A sum of squares for an interacting p-wave superconductor on a star with five arms

The c are fermion operators, and n = c†c. The number of particles is free. Enclose the lowest eigenvalue E₀ of
  (a) H = −4n₁ − 4n₂ − 4n₃ − 4n₄ − 4n₅ − 4n₆ + 2n₁n₂ + 2n₁n₃ + 2n₁n₄ + 2n₁n₅ + 2n₁n₆ + (c₂c₁ + c₃c₁ + c₄c₁ + c₅c₁ + c₆c₁ − c†₁c₂ − c†₁c₃ − c†₁c₄ − c†₁c₅ − c†₁c₆ + h.c.)
  (b) H = −3n₁ − 3n₂ − 3n₃ − 3n₄ − 3n₅ − 3n₆ + n₁n₂ + n₁n₃ + n₁n₄ + n₁n₅ + n₁n₆ + (c₂c₁ + c₃c₁ + c₄c₁ + c₅c₁ + c₆c₁ − c†₁c₂ − c†₁c₃ − c†₁c₄ − c†₁c₅ − c†₁c₆ + h.c.)

Bounds are rounded outwards (lower ones down, upper ones up). Unless stated otherwise, percentages come from the rounded numbers as printed.

(a) The aim is to write the energy as a constant plus squares A†A, whose means cannot be negative. H is unchanged by complex conjugation and the site permutations (2 3 4 5 6) and (2 3). Average the ground state over the group that these generate, and write ≃ between operators that then have equal means. Then H ≃ −4n₁ − 20n₂ + 10c₂c₁ − 10c†₁c₂ + 10n₁n₂. Take
  A₁ = c†₄ + 12c†₆ − n₁c†₄ − 2n₁c†₆ + n₆c†₁
    A₁†A₁ = 145 − 45n₁ − n₄ − 143n₆ + n₁n₄ + 43n₁n₆ − (10c†₁c₆ + 12c†₄c₆ − 12n₁c†₄c₆ + h.c.) ≃ 145 − 45n₁ − 144n₂ − 20c†₁c₂ − 24c†₂c₃ + 44n₁n₂ + 24n₁c†₂c₃
  A₂ = 5c₁ − c₃ − c₄ − c₅ − c₆ + 5c†₆ + n₁c₃ + n₁c₄ + n₁c₅ + n₁c₆ − 5n₁c†₆
    A₂†A₂ = 25 + n₃ + n₄ + n₅ − 24n₆ − n₁n₃ − n₁n₄ − n₁n₅ + 24n₁n₆ + (25c₆c₁ − 5c₆c₃ − 5c₆c₄ − 5c₆c₅ − 5c†₁c₃ − 5c†₁c₄ − 5c†₁c₅ − 5c†₁c₆ + c†₃c₄ + c†₃c₅ + c†₃c₆ + c†₄c₅ + c†₄c₆ + c†₅c₆ + 5n₁c₆c₃ + 5n₁c₆c₄ + 5n₁c₆c₅ − n₁c†₃c₄ − n₁c†₃c₅ − n₁c†₃c₆ − n₁c†₄c₅ − n₁c†₄c₆ − n₁c†₅c₆ + h.c.) ≃ 25 − 21n₂ + 50c₂c₁ − 40c†₁c₂ + 12c†₂c₃ + 21n₁n₂ − 12n₁c†₂c₃
Let W = A₁†A₁ + 2A₂†A₂, and compare it with the energy term by term:
operator | coefficient in W | in 10H
c†₁c₂ | −20 + 2·(−40) = −100 | −100
c₂c₁ | 2·50 = 100 | 100
n₁n₂ | 44 + 2·21 = 86 | 100
n₁ | −45 | −40
n₂ | −144 + 2·(−21) = −186 | −200
c†₂c₃ | −24 + 2·12 = 0 | 0
n₁c†₂c₃ | 24 + 2·(−12) = 0 | 0
1 | 145 + 2·25 = 195 | 0
So 10H ≃ W − 195 + 5n₁ − 14n₂ + 14n₁n₂. As ⟨W⟩ ≥ 0 and products of n's have means in [0, 1] and the other terms in [−½, ½], E₀ ≥ (−195 − 14)/10 = −209/10 = −20.9.

For an upper bound, take the state (unnormalized; a ket lists its sites' occupations, and its own creation operators stand in the order of those sites):
  |111110⟩ − |111101⟩ + |111011⟩ − |110111⟩ + |101111⟩ + 7|011111⟩ on sites 1, 2, 3, 4, 5 and 6, with ⟨c†₁c₂⟩ = ⟨c†₁c₃⟩ = ⟨c†₁c₄⟩ = ⟨c†₁c₅⟩ = ⟨c†₁c₆⟩ = 7/54, ⟨c₂c₁⟩ = ⟨c₃c₁⟩ = ⟨c₄c₁⟩ = ⟨c₅c₁⟩ = ⟨c₆c₁⟩ = 0, ⟨n₁n₂⟩ = ⟨n₁n₃⟩ = ⟨n₁n₄⟩ = ⟨n₁n₅⟩ = ⟨n₁n₆⟩ = 2/27, ⟨n₁⟩ = 5/54, ⟨n₂⟩ = ⟨n₃⟩ = ⟨n₄⟩ = ⟨n₅⟩ = ⟨n₆⟩ = 53/54
This gives −10·(7/54) = −35/27 from the hopping, 0 from the pairing, 10·(2/27) = 20/27 from the interaction and −4·(5/54) − 20·(53/54) = −20 from the site terms. So ⟨H⟩ = −185/9 ≤ −20.5555.

Hence −20.9 ≤ E₀ ≤ −20.5555, a gap of 27% of the energy that the trial state gains by hopping and pairing (1.296). Numerically (uncertified) E₀ ≈ −20.5826, so the lower bound has 92% of the slack. Of the unrounded lower bound's slack in the ground state, in shares rounded to add up, the squares in turn hold 1%, 61%, and the leftover terms 38%.

(b) Average as before. Then H ≃ −3n₁ − 15n₂ + 10c₂c₁ − 10c†₁c₂ + 5n₁n₂. Take
  A₁ = c†₁ + 6c†₄
    A₁†A₁ = 37 − n₁ − 36n₄ − (6c†₁c₄ + h.c.) ≃ 37 − n₁ − 36n₂ − 12c†₁c₂
  A₂ = 5n₁ − c†₁c₂ − c†₁c₃ − c†₁c₄ − 2c†₁c₅ − c†₁c₆ + 2c†₁c†₄ + 7c†₁c†₅
    A₂†A₂ = 53 − 28n₁ + n₂ + n₃ − 3n₄ − 45n₅ + n₆ − n₁n₂ − n₁n₃ + 3n₁n₄ + 45n₁n₅ − n₁n₆ + (10c₄c₁ + 35c₅c₁ − 2c₄c₂ − 7c₅c₂ − 2c₄c₃ − 7c₅c₃ − 3c₅c₄ + 2c₆c₄ + 7c₆c₅ − 5c†₁c₂ − 5c†₁c₃ − 5c†₁c₄ − 10c†₁c₅ − 5c†₁c₆ + c†₂c₃ + c†₂c₄ + 2c†₂c₅ + c†₂c₆ + c†₃c₄ + 2c†₃c₅ + c†₃c₆ − 12c†₄c₅ + c†₄c₆ + 2c†₅c₆ + 2n₁c₄c₂ + 7n₁c₅c₂ + 2n₁c₄c₃ + 7n₁c₅c₃ + 3n₁c₅c₄ − 2n₁c₆c₄ − 7n₁c₆c₅ − n₁c†₂c₃ − n₁c†₂c₄ − 2n₁c†₂c₅ − n₁c†₂c₆ − n₁c†₃c₄ − 2n₁c†₃c₅ − n₁c†₃c₆ + 12n₁c†₄c₅ − n₁c†₄c₆ − 2n₁c†₅c₆ + h.c.) ≃ 53 − 28n₁ − 45n₂ + 90c₂c₁ − 60c†₁c₂ + 45n₁n₂
Let W = 5A₁†A₁ + 2A₂†A₂:
operator | in W | in 18H
c†₁c₂ | 5·(−12) + 2·(−60) = −180 | −180
c₂c₁ | 2·90 = 180 | 180
n₁n₂ | 2·45 = 90 | 90
n₁ | 5·(−1) + 2·(−28) = −61 | −54
n₂ | 5·(−36) + 2·(−45) = −270 | −270
1 | 5·37 + 2·53 = 291 | 0
So 18H ≃ W − 291 + 7n₁. Thus E₀ ≥ −97/6 ≥ −16.1667.

For an upper bound, take the state:
  |111110⟩ − |111101⟩ + |111011⟩ − |110111⟩ + |101111⟩ + 5|011111⟩ on sites 1, 2, 3, 4, 5 and 6, with ⟨c†₁c₂⟩ = ⟨c†₁c₃⟩ = ⟨c†₁c₄⟩ = ⟨c†₁c₅⟩ = ⟨c†₁c₆⟩ = ⟨n₁⟩ = 1/6, ⟨c₂c₁⟩ = ⟨c₃c₁⟩ = ⟨c₄c₁⟩ = ⟨c₅c₁⟩ = ⟨c₆c₁⟩ = 0, ⟨n₁n₂⟩ = ⟨n₁n₃⟩ = ⟨n₁n₄⟩ = ⟨n₁n₅⟩ = ⟨n₁n₆⟩ = 2/15, ⟨n₂⟩ = ⟨n₃⟩ = ⟨n₄⟩ = ⟨n₅⟩ = ⟨n₆⟩ = 29/30
This gives −10·(1/6) = −5/3 from the hopping, 0 from the pairing, 5·(2/15) = 2/3 from the interaction and −3·(1/6) − 15·(29/30) = −15 from the site terms. So ⟨H⟩ = −16.

Hence −16.1667 ≤ E₀ ≤ −16, a gap of 10% of the energy that the trial state gains by hopping and pairing (1.667). Numerically E₀ ≈ −16.0000, so the lower bound has all of the slack. The squares hold 6%, 55%, and the leftover terms 39%.